Two electrons in a plane and a fixed charge of −2 in a trap: a lower bound from the local energy, built term by term

Electrons 1 and 2 move in the xy plane around a fixed centre of charge −2. Their distances from it are a and b, and from each other u, and ∇ acts on the coordinates of both. A harmonic trap of frequency 0.5 pulls both towards the centre. E is the ground-state energy. In atomic units
  H = −∇²/2 + V, with V = 2/a + 2/b + 1/u + a²/8 + b²/8.
A large variational calculation gives E ≈ 4.17934 (computed). The task is to prove a lower bound without a basis set.

Use Hylleraas's coordinates s = a + b, t = a − b and u. Let p = ab, and let c = (a² + b² − u²)/(2ab) be the cosine of the angle at the centre. So V = 1/u + 2s/p + s²/16 + t²/16, and the configurations are |t| ≤ u ≤ s. The lowest state is unique and has no nodes, so it is a function of s, t and u that is even in t. With Δ = ∇²,
  |∇s|² = 2, |∇t|² = 2, |∇u|² = 2, ∇s·∇t = 0, ∇s·∇u = s(1 − c)/u, ∇t·∇u = t(1 + c)/u, Δs = s/p, Δt = −t/p, Δu = 2/u.

The local energy of φ = exp(−S) is
  W = Hφ/φ = V + ΔS/2 − |∇S|²/2.
For any state ψ of this form, integration by parts gives ⟨ψ|H − W|ψ⟩ = ∫|∇ψ − ψ∇φ/φ|²/2 ≥ 0, so E ≥ inf W (Barta's inequality). Here S must be finite inside the region. It may have cusps, but no kink across a surface, which would add a delta function to W. W is concave in the coefficients of S, so optimizing them is a convex problem with one constraint for each configuration, and only a few constraints are active. Adding a multiple of f to S changes W at the rate Δf/2 − ∇S·∇f. It can raise the best bound by at most its coefficient times the sum of these rates, weighted by the active constraints' Lagrange multipliers. Limits are for ε → 0⁺. Where W diverges, the constraint is that its leading coefficient is not negative, and the rates are those of that coefficient. The rates use the printed coefficients. Multipliers and optimized values are only computed. The multipliers add up to 1, apart from those where W diverges, and negligible ones are left out. “Proved” means that W ≥ the bound, with its denominators cleared, was verified rigorously for all configurations by Bernstein subdivision. Proved bounds are rounded down, and the gaps and their percentages come from the bounds and E as printed.

Start with S = αs + βu + γ(a² + b²), for which
  W = (β + 1)/u + 4γ − β² + (α + 4)s/(2p) + s²/16 + t²/16 − (α + γa + γb)² − (γa − γb)² − βs(1 − c)(α + γa + γb)/u − βt(1 + c)(γa − γb)/u.
With γ = 0.25, β = −0.3 and α = −0.6, E ≥ 3.85 is proved, which leaves a gap of 0.33 to the computed E.
At the optimum, the active constraints are:
  (1) s = 4.27, t = 0, u = 3.68 (119° apart as seen from the centre): multiplier 1
  (2) s = 1/ε, t = 0, u = 1/ε (both far away, in line on opposite sides of the centre): ε²W → 1/16 − γ², multiplier 4
Constraint (1) lies on t = 0, where
  W = −β²(s² − u²)/s² + 2(α + 4)/s + (β + 1)/u + 4γ + s²/16 − (α + βu/s + γs)².

Each new term comes from a scan of simple ones, with constants sized from the variational wave function. Every candidate in turn is added, with all the coefficients roughly optimized, and one is picked by how much of the gap it closes, with a penalty for a long Δf. The other candidates shown are sampled afterwards, favouring those that gain, but leaving out any that beat it or nearly tie. Pairs of the candidates shown are tried too, though some may be skipped. A pair is kept only if it looks clearly better than those tried that include the term picked and have no tiny coefficient. The search also tries dropping a term that it added earlier, or changing any constant in it. These tries are reported only when they are adopted.

Round 1. About 90 candidates are tried for a term δf, including these:
  f = t²/(2 + s)², Δf = 4/(2 + s)² − 2t²/(p(2 + s)²) − 2st²/(p(2 + s)³) + 12t²/(2 + s)⁴.
  f = t²/(10 + s²), Δf = 4/(10 + s²) − 2t²/(p(10 + s²)) − 4t²/(10 + s²)² − 2s²t²/(p(10 + s²)²) + 16s²t²/(10 + s²)³.
  f = u³/(5 + s)², Δf = 18u/(5 + s)² − 12su(1 − c)/(5 + s)³ − 2su³/(p(5 + s)³) + 12u³/(5 + s)⁴.
  f = ln(1 + a) + ln(1 + b), Δf = 1/(a(1 + a)) − 1/(1 + a)² + 1/(b(1 + b)) − 1/(1 + b)².
  f = t²/(2 + s)³, Δf = 4/(2 + s)³ − 2t²/(p(2 + s)³) − 3st²/(p(2 + s)⁴) + 24t²/(2 + s)⁵.
  f = t²/(5 + u), Δf = 4/(5 + u) − 2t²/(p(5 + u)) − 2t²(3 + 2c)/(u(5 + u)²) + 4t²/(5 + u)³.
One more from the sample is left out, because its weighted sum of rates is unreliable.
With all the coefficients optimized again:
  f | rates at (1), (2) | weighted sum | best δ | bound
  t²/(2 + s)² | 0.051, 0 | 0.051 | 2.8 | 3.99
  t²/(10 + s²) | 0.071, 0 | 0.071 | 2.0 | 3.99
  u³/(5 + s)² | 0.15, 0 | 0.15 | 0.47 | 3.88
  ln(1 + a) + ln(1 + b) | −0.086, 0 | −0.086 | −3.1 | 4.10
  t²/(2 + s)³ | 0.0081, 0 | 0.0081 | 19 | 4.00
  t²/(5 + u) | 0.23, 0 | 0.23 | 0.58 | 3.99
Keep ln(1 + a) + ln(1 + b), so that S = αs + βu + γ(a² + b²) + δ(ln(1 + a) + ln(1 + b)).
With δ = −3, γ = 0.233, β = −0.15 and α = 0.246, E ≥ 4.097 is proved, which leaves a gap of 0.082.
At the optimum, the active constraints are:
  (1) s = 3.91, t = 1.55, u = 3.91 (in line on opposite sides of the centre): multiplier 0.4
  (2) s = 4.34, t = 0.09, u = 4.34 (in line on opposite sides of the centre): multiplier 0.39
  (3) s = 6.78, t = 0, u = 3.83 (69° apart as seen from the centre): multiplier 0.21

Round 2. About 90 candidates are tried for a term ηf, including these:
  f = t²/(1 + u)², Δf = 4/(1 + u)² − 2t²/(p(1 + u)²) − 4t²(3 + 2c)/(u(1 + u)³) + 12t²/(1 + u)⁴.
  f = u²/(100 + s²), Δf = 8/(100 + s²) − 8s²(1 − c)/(100 + s²)² − 4u²/(100 + s²)² − 2s²u²/(p(100 + s²)²) + 16s²u²/(100 + s²)³.
  f = u²/(2 + s)³, Δf = 8/(2 + s)³ − 12s(1 − c)/(2 + s)⁴ − 3su²/(p(2 + s)⁴) + 24u²/(2 + s)⁵.
  f = t²/(2 + s)².
  f = t²/(5 + s)², Δf = 4/(5 + s)² − 2t²/(p(5 + s)²) − 2st²/(p(5 + s)³) + 12t²/(5 + s)⁴.
  f = u²/s, Δf = 4(1 + c)/s + 4u²/s³ − u²/(sp).
  f = u²/(20 + s), Δf = 8/(20 + s) − 4s(1 − c)/(20 + s)² − su²/(p(20 + s)²) + 4u²/(20 + s)³.
With all the coefficients optimized again:
  f | rates at (1), (2), (3) | weighted sum | best η | bound
  t²/(1 + u)² | −0.107, 0.0697, 0.0857 | 0.0024 | no gain (meaning under about 1% of what is left to gain)
  u²/(100 + s²) | 0.029, −0.0031, −0.013 | 0.0077 | 2.0 | 4.111
  u²/(2 + s)³ | −0.016, −0.010, 0.0072 | −0.0088 | −3.9 | 4.125
  t²/(2 + s)² | −0.085, 0.049, 0.026 | −0.0094 | no gain
  t²/(5 + s)² | −0.038, 0.023, 0.014 | −0.0033 | no gain
  u²/s | 0.071, −0.32, −0.043 | −0.11 | −0.16 | 4.103
  u²/(20 + s) | 0.18, 0.019, −0.11 | 0.056 | 0.33 | 4.115
Keep u²/(2 + s)³, so that S = αs + βu + γ(a² + b²) + δ(ln(1 + a) + ln(1 + b)) + ηu²/(2 + s)³.
With η = −4, δ = −2.8, γ = 0.2476, β = −0.11 and α = 0.06, E ≥ 4.122 is proved, which leaves a gap of 0.057.

So far, S = 0.06s − 0.11u + 0.2476(a² + b²) − 2.8(ln(1 + a) + ln(1 + b)) − 4u²/(2 + s)³
gives E ≥ 4.122. The gap is 17% of the first one.

The search went further. Those steps are left out, as each gained little or was not proved, but they did lead to a better bound. The best one proved is E ≥ 4.129, which leaves a gap of 0.050, and comes from
  S = 0.114s − 0.2u + 0.244(a² + b²) − 2.8(ln(1 + a) + ln(1 + b)) − 4u²/(2 + s)³ + 0.07u³/(2 + s)².